Bounds on the lowest ²A₂″ and ⁴E″ levels of three electrons on six charges 5/4 (triangular prism, R = 1.5 bohr)

Three electrons move in the continuum around fixed point charges: a right triangular prism with every edge R has X(1), X(2) and X(3) at its base, and X(4), X(5) and X(6) above them in that order, where R = 1.5. In atomic units Ĥ = h₁ + h₂ + h₃ + 1/r₁₂ + 1/r₁₃ + 1/r₂₃, with h = −∇²/2 − (5/4)/r_X(1) − (5/4)/r_X(2) − (5/4)/r_X(3) − (5/4)/r_X(4) − (5/4)/r_X(5) − (5/4)/r_X(6). Energies omit the Coulomb energy among the centres, 9·(25/16)/1.5 + 6·(25/16)/2.1213 ≈ 13.794. The point group is D3h, with X(1) at (0.87, 0, −0.75) and the others placed by symmetry. In each of the sectors ²A₂″ (transforming like z) and ⁴E″ (transforming like xz), the levels are E₀ ≤ E₁ ≤ …, with each multiplet counted once. Enclose E₀.

Bounds are rounded outwards (lower ones and ρ down, upper ones up). Percentage gaps come from the printed numbers.

The simplest bound unites the centres. With the hydrogen-like g_A = −∇²/2 − 7.5/r_A, h = (1/6)g_X(1) + (1/6)g_X(2) + (1/6)g_X(3) + (1/6)g_X(4) + (1/6)g_X(5) + (1/6)g_X(6), so dropping the repulsion and filling each g's shells gives at least −63.28125 for doublets (1s² 2s) and −42.1875 for quartets (1s 2s 2p). The states of h below −1.44 are counted by the eigenvalues above 1 of its Birman–Schwinger kernel. Expanding that in 1224 Sturmians, with a bound on the rest, shows that eigenvalue number 27 is at most 0.953, so there are only 26: 6×a₁′ + 3×a₂″ + 5×e′ + 3×e″ + a₂′. Gaussian orbitals |i⟩ approximate those, and 2×a₁′ + e′ more allow for correlation. Bounds on their residuals prove h ≥ Σ eᵢ|i⟩⟨i| − 1.44(1 − P), where P projects on all 30. These are the main ones used below, with their radius about the centre of charge and their e:

orbital | √⟨r²⟩ | e
1a₁′ | 1.11 | −5.262
1a₂″ | 1.38 | −4.234
1e′ | 1.41 | −4.005
1e″ | 1.67 | −3.055
2e′ | 1.9 | −2.571
2a₂″ | 2.7 | −2.160
3e′ | 2.7 | −2.077
3a₂″ | 2.6 | −1.746

Without repulsion a configuration has its bare energy, the sum of its e. Bazley's projection restores part of the repulsion: by Cauchy–Schwarz, 1/r₁₂ is at least the operator that is (Q r₁₂ Q)⁻¹ on a set Q of orbital pairs and 0 elsewhere. One use of it is to split Ĥ into pairs, as half the sum of hᵢ + hⱼ + 2/rᵢⱼ. Each term is then above −8.401 (³A₂″) as a triplet and −9.043 (¹A₁′) as a singlet. That gives (3/4)(−8.401 − 9.043) ≥ −13.083 for doublets, which have on average 3/2 pairs of each kind, and (3/2)(−8.401) ≥ −12.602 for quartets, whose three pairs are all triplets. With the three projected repulsions kept together, a state with an electron outside P is only known to lie above the other two electrons' bound plus that electron's −1.44. That is a ceiling on the bounds, at −9.748 − 1.44 = −11.188 for doublets and −8.939 − 1.44 = −10.379 for quartets. With all pairs in Q, the sectors with the lowest bounds are:

sector | lowest configuration | bare | configurations | E₀ ≥
²A₂″ | (1a₁′)² 1a₂″ | −5.262 − 5.262 − 4.234 = −14.758 | 778 | −12.758
²E′ | (1a₁′)² 1e′ | −5.262 − 5.262 − 4.005 = −14.529 | 1593 | −12.544
²A₁′ | 1a₁′ (1a₂″)² | −5.262 − 4.234 − 4.234 = −13.730 | 885 | −11.870
²E″ | (1a₁′)² 1e″ | −5.262 − 5.262 − 3.055 = −13.579 | 1404 | −11.785
²A₂′ | 1a₁′ (1e′)² | −5.262 − 4.005 − 4.005 = −13.272 | 710 | −11.313
⁴E″ | 1a₁′ 1a₂″ 1e′ | −5.262 − 4.234 − 4.005 = −13.501 | 657 | −11.823
⁴A₂′ | 1a₁′ (1e′)² | −5.262 − 4.005 − 4.005 = −13.272 | 357 | −11.610
⁴E′ | 1a₁′ 1a₂″ 1e″ | −5.262 − 4.234 − 3.055 = −12.551 | 693 | −10.973
⁴A₂″ | 1a₁′ 1e′ 1e″ | −5.262 − 4.005 − 3.055 = −12.322 | 347 | −10.767
⁴A₁″ | 1a₁′ 1e′ 1e″ | −5.262 − 4.005 − 3.055 = −12.322 | 313 | −10.675

The next bare energies in ²A₂″ are (1a₁′)² 2a₂″ at −12.684, 1a₁′ 1e′ 1e″ at −12.322 and (1a₁′)² 3a₂″ at −12.270. The next bare energies in ⁴E″ are 1a₁′ 1e′ 1e″ at −12.322, 1a₁′ 1a₂″ 2e′ at −12.067 and 1a₁′ 1a₂″ 3e′ at −11.573. With Q limited to pairs of the lowest orbitals (32 s in all), the ceiling and the first two levels' bounds are:

orbitals | ²A₂″ ceiling | E₀ ≥ | E₁ ≥ | ⁴E″ ceiling | E₀ ≥ | E₁ ≥
2 | −11.260 | −12.901 | −12.324 | −10.708 | −12.982 | −12.324
4 | −11.237 | −12.877 | −11.958 | −10.416 | −11.920 | −11.796
6 | −11.234 | −12.848 | −11.955 | −10.410 | −11.905 | −11.542
8 | −11.211 | −12.806 | −11.932 | −10.393 | −11.871 | −11.525
13 | −11.204 | −12.786 | −11.511 | −10.387 | −11.843 | −10.794
19 | −11.201 | −12.779 | ceiling | −10.385 | −11.839 | −10.775
26 | −11.197 | −12.771 | ceiling | −10.382 | −11.831 | −10.765
27 | −11.191 | −12.763 | ceiling | −10.380 | −11.828 | −10.763
30 | −11.188 | −12.758 | ceiling | −10.379 | −11.823 | −10.760

For a normalized ψ of K symmetrized correlated Gaussians, λ = ⟨Ĥ⟩ is an upper bound and r = (Ĥ − λ)ψ is the residual. If λ < ρ ≤ E₁, then (Ĥ − E₀)(Ĥ − ρ) ≥ 0, which gives Temple's E₀ ≥ λ − ‖r‖²/(ρ − λ). Even with half its kinetic energy, h is certified to stay above −6.1. So with T the electrons' kinetic energy and any s > 0, Ĥ + c ≥ (T + s)/2 for c = 18.3 + s/2. Dividing the product by Ĥ + c discounts the residual's short wavelengths, and gives the weighted bound E₀ ≥ λ − μ(ρ + c)/(ρ − λ) for a certified μ ≥ 2⟨r|(T + s)⁻¹|r⟩. Both norms are rounded up far enough to cover the rounding of λ.

²A₂″ has ρ = −11.188, s = 2 and c = 19.3:

K | λ | ‖r‖² | μ | Temple's bound | weighted bound | seconds
1 | −12.390 | 4.25 | 0.461 | −15.93 | −15.502 | 0.1
2 | −12.591 | 3.28 | 0.165 | −14.93 | −13.546 | 0.4
4 | −12.636 | 2.16 | 0.0763 | −14.13 | −13.064 | 0.9
8 | −12.665 | 1.56 | 0.0308 | −13.73 | −12.835 | 2.7
16 | −12.6751 | 0.999 | 0.0113 | −13.347 | −12.7368 | 12
32 | −12.6788 | 0.571 | 0.00382 | −13.062 | −12.6996 | 38
64 | −12.67995 | 0.313 | 0.00131 | −12.890 | −12.68708 | 130

In the last row ρ − λ = 1.49195, so the weighted bound subtracts 0.00131·8.112/1.49195 ≤ 0.00713.

⁴E″ has ρ = −10.76, s = 2 and c = 19.3:

K | λ | ‖r‖² | μ | Temple's bound | weighted bound | seconds
1 | −11.568 | 4.12 | 0.348 | −16.67 | −15.247 | 0.2
2 | −11.678 | 3.14 | 0.164 | −15.10 | −13.204 | 0.4
4 | −11.734 | 2.20 | 0.0770 | −14.00 | −12.410 | 1.0
8 | −11.753 | 2.04 | 0.0500 | −13.81 | −12.184 | 3.2
16 | −11.770 | 1.32 | 0.0202 | −13.08 | −11.941 | 9.1
32 | −11.7772 | 0.749 | 0.00660 | −12.514 | −11.8327 | 37
64 | −11.7793 | 0.377 | 0.00224 | −12.150 | −11.7981 | 140

In the last row ρ − λ = 1.0193, so the weighted bound subtracts 0.00224·8.54/1.0193 ≤ 0.0188.

Here are the lower bounds together. In brackets is each one's gap to the best upper bound, relative to the ionization energy (the ion's ground energy, from a separate trial function, less this level's upper bound: −9.716 + 12.679 = 2.963 for ²A₂″) and the mean electron repulsion (1.650 for ⁴E″).

method | ²A₂″ | ⁴E″
united centres | −63.282 (1708%) | −42.188 (1843%)
bare | −14.758 (70%) | −13.501 (104%)
pairs | −13.083 (14%) | −12.602 (50%)
Bazley, 30 orbitals | −12.758 (2.6%) | −11.823 (2.6%)
Temple | −12.890 (7.1%) | −12.150 (22%)
weighted | −12.68708 (0.24%) | −11.7981 (1.1%)
E₀ ∈ | [−12.68708, −12.67995] | [−11.7981, −11.7793]

⁴E″ − ²A₂″ is in [0.88185, 0.90778], and the first row whose bound on ⁴E″ proves that order is "pairs". Adding at least 13.794 for the centres puts ²A₂″ above 1.106, at least 3.449 above separated centres with one 1s electron on a charge 5/4, one 1s electron on another charge 5/4 and one 1s electron on another charge 5/4 (−25/32 − 25/32 − 25/32 = −2.34375). Adding at least 13.794 for the centres puts ⁴E″ above 1.995, at least 4.338 above separated centres with one 1s electron on a charge 5/4, one 1s electron on another charge 5/4 and one 1s electron on another charge 5/4. The lowest doublet is ²A₂″, as the same methods give ²E′ ≥ −12.544, ²A₁′ ≥ −11.870, ²E″ ≥ −11.785 and at least −11.313 in every other sector. The lowest quartet is ⁴E″, as the same methods give ⁴A₂′ ≥ −11.610, ⁴E′ ≥ −10.973, ⁴A₂″ ≥ −10.767 and at least −10.675 in every other sector. The last trial functions have these means, which are not bounds (Σ runs over the electrons or their pairs, and equivalent centres are averaged):

state | kinetic energy | r₁₂ | Σ1/rᵢⱼ | Σ1/r_X(1)
²A₂″ | 3.470 | 1.86 | 1.938 | 2.412
⁴E″ | 4.198 | 2.04 | 1.650 | 2.350